A Schur complement for two bosons and an impurity on a triangle

The bonds ⟨ij⟩ are 1–2, 1–3, 2–3. Two bosons hop with amplitude −t and an impurity with −t′. Two bosons on one site have energy U, and each boson on the impurity's site adds V. Enclose the lowest eigenvalue E₀ for
  (a) t = 1; t′ = 3; U = −8; V = 6
  (b) t = 2; t′ = 1; U = 12; V = −1
  (c) t = 2; t′ = 2; U = 6; V = −1

Bounds, including intermediate ones, are rounded outwards (lower ones down, upper ones up). Percentages come from the rounded numbers as printed.

(a) Let ψ depend on the particles' sites, in the order named. No off-diagonal element is positive, so by Perron–Frobenius some ground state is nonnegative and has every symmetry. Up to the site permutations (1 2 3) and (1 2), and exchanging the bosons, the amplitudes (with their weights) are ψ₁ on [1,1,1] (3), ψ₂ on [1,1,2] (6), ψ₃ on [1,2,1] (12), ψ₄ on [1,2,3] (6). The weight w counts the configurations that share an amplitude. H is symmetric for the squared norm Σ wψ², and ⟨H⟩ = Σ wψ(Hψ)/Σ wψ². On the amplitudes, H acts as
  (Hψ)₁ = 4ψ₁ − 6ψ₂ − 4ψ₃
  (Hψ)₂ = −3ψ₁ − 11ψ₂ − 2ψ₃ − 2ψ₄
  (Hψ)₃ = −ψ₁ − ψ₂ + 2ψ₃ − 4ψ₄
  (Hψ)₄ = −2ψ₂ − 8ψ₃

Single out ψ₂, which has the lowest diagonal entry. Call its index a, and write Hₐₖ for the coefficient of ψₖ in (Hψ)ₐ. The block Q of the other amplitudes has no positive off-diagonal element. So for any positive vector u, it exceeds the diagonal matrix of the ratios dₖ = (Qu)ₖ/uₖ by a sum of squares. Eliminating those amplitudes then proves H ≥ E, if E is below every dₖ and Σₖ HₐₖHₖₐ/(dₖ − E) ≤ Hₐₐ − E. With u = (1, …, 1) the ratios are 0, −3, −8, and E = −13.31 passes:
  18/(0 + 13.31) + 2/(−3 + 13.31) + 4/(−8 + 13.31) ≤ 2.2997 ≤ −11 + 13.31 = 2.31.

With u = (4, 2, 3) the ratios are 2, −6, −16/3, and E = −13.01 passes:
  18/(2 + 13.01) + 2/(−6 + 13.01) + 4/(−16/3 + 13.01) ≤ 2.0056 ≤ −11 + 13.01 = 2.01.

For an upper bound, ψ = (5, 12, 2, 3) has Hψ = (−60, −157, −25, −40) and ⟨H⟩ = (−900 − 11304 − 600 − 720)/(75 + 864 + 48 + 54) = −4508/347 ≤ −12.9913. Second-order perturbation theory, Hₐₐ − Σₖ HₐₖHₖₐ/(Hₖₖ − Hₐₐ), gives −11 − 6/5 − 2/13 − 4/11 ≈ −12.717, provably too high.

Hence −13.01 ≤ E₀ ≤ −12.9913, a gap of 0.37% of the trial energy's depth below the best unsymmetrized configuration (at −8). Numerically (uncertified) E₀ ≈ −12.9969, so the lower bound has 70% of the slack.

(b) Now
  (Hψ)₁ = 10ψ₁ − 2ψ₂ − 8ψ₃
  (Hψ)₂ = −ψ₁ + 11ψ₂ − 4ψ₃ − 4ψ₄
  (Hψ)₃ = −2ψ₁ − 2ψ₂ − 4ψ₃ − 3ψ₄
  (Hψ)₄ = −4ψ₂ − 6ψ₃

Single out ψ₃. With u = (1, …, 1) the ratios are 8, 6, −4, and E = −9.1 passes:
  16/(8 + 9.1) + 8/(6 + 9.1) + 18/(−4 + 9.1) ≤ 4.9949 ≤ −4 + 9.1 = 5.1.

With u = (6, 5, 11) the ratios are 25/3, 1, −20/11, and E = −8.5 passes:
  16/(25/3 + 8.5) + 8/(1 + 8.5) + 18/(−20/11 + 8.5) ≤ 4.4865 ≤ −4 + 8.5 = 4.5.

For an upper bound, ψ = (5, 4, 10, 9) has Hψ = (−38, −37, −85, −76) and ⟨H⟩ = (−570 − 888 − 10200 − 4104)/(75 + 96 + 1200 + 486) = −5254/619 ≤ −8.4878. Second-order perturbation theory gives −4 − 8/7 − 8/15 − 9/2 ≈ −10.176, provably too low.

Hence −8.5 ≤ E₀ ≤ −8.4878, a gap of 0.16% of the trial energy's depth below the best unsymmetrized configuration (at −1). Numerically E₀ ≈ −8.4909, so the lower bound has 75% of the slack.

(c) Now
  (Hψ)₁ = 4ψ₁ − 4ψ₂ − 8ψ₃
  (Hψ)₂ = −2ψ₁ + 4ψ₂ − 4ψ₃ − 4ψ₄
  (Hψ)₃ = −2ψ₁ − 2ψ₂ − 5ψ₃ − 4ψ₄
  (Hψ)₄ = −4ψ₂ − 8ψ₃

Single out ψ₃. With u = (1, …, 1) the ratios are 0, −2, −4, and E = −11.51 passes:
  16/(0 + 11.51) + 8/(−2 + 11.51) + 32/(−4 + 11.51) ≤ 6.4924 ≤ −5 + 11.51 = 6.51.

With u = (8, 7, 11) the ratios are 1/2, −32/7, −28/11, and E = −11.25 passes:
  16/(1/2 + 11.25) + 8/(−32/7 + 11.25) + 32/(−28/11 + 11.25) ≤ 6.2359 ≤ −5 + 11.25 = 6.25.

For an upper bound, ψ = (6, 5, 9, 8) has Hψ = (−68, −60, −99, −92) and ⟨H⟩ = (−1224 − 1800 − 10692 − 4416)/(108 + 150 + 972 + 384) = −3022/269 ≤ −11.2342. Second-order perturbation theory gives −5 − 16/9 − 8/9 − 32/5 ≈ −14.067, provably too low.

Hence −11.25 ≤ E₀ ≤ −11.2342, a gap of 0.15% of the trial energy's depth below the best unsymmetrized configuration (at −1). Numerically E₀ ≈ −11.2416, so the lower bound has 53% of the slack.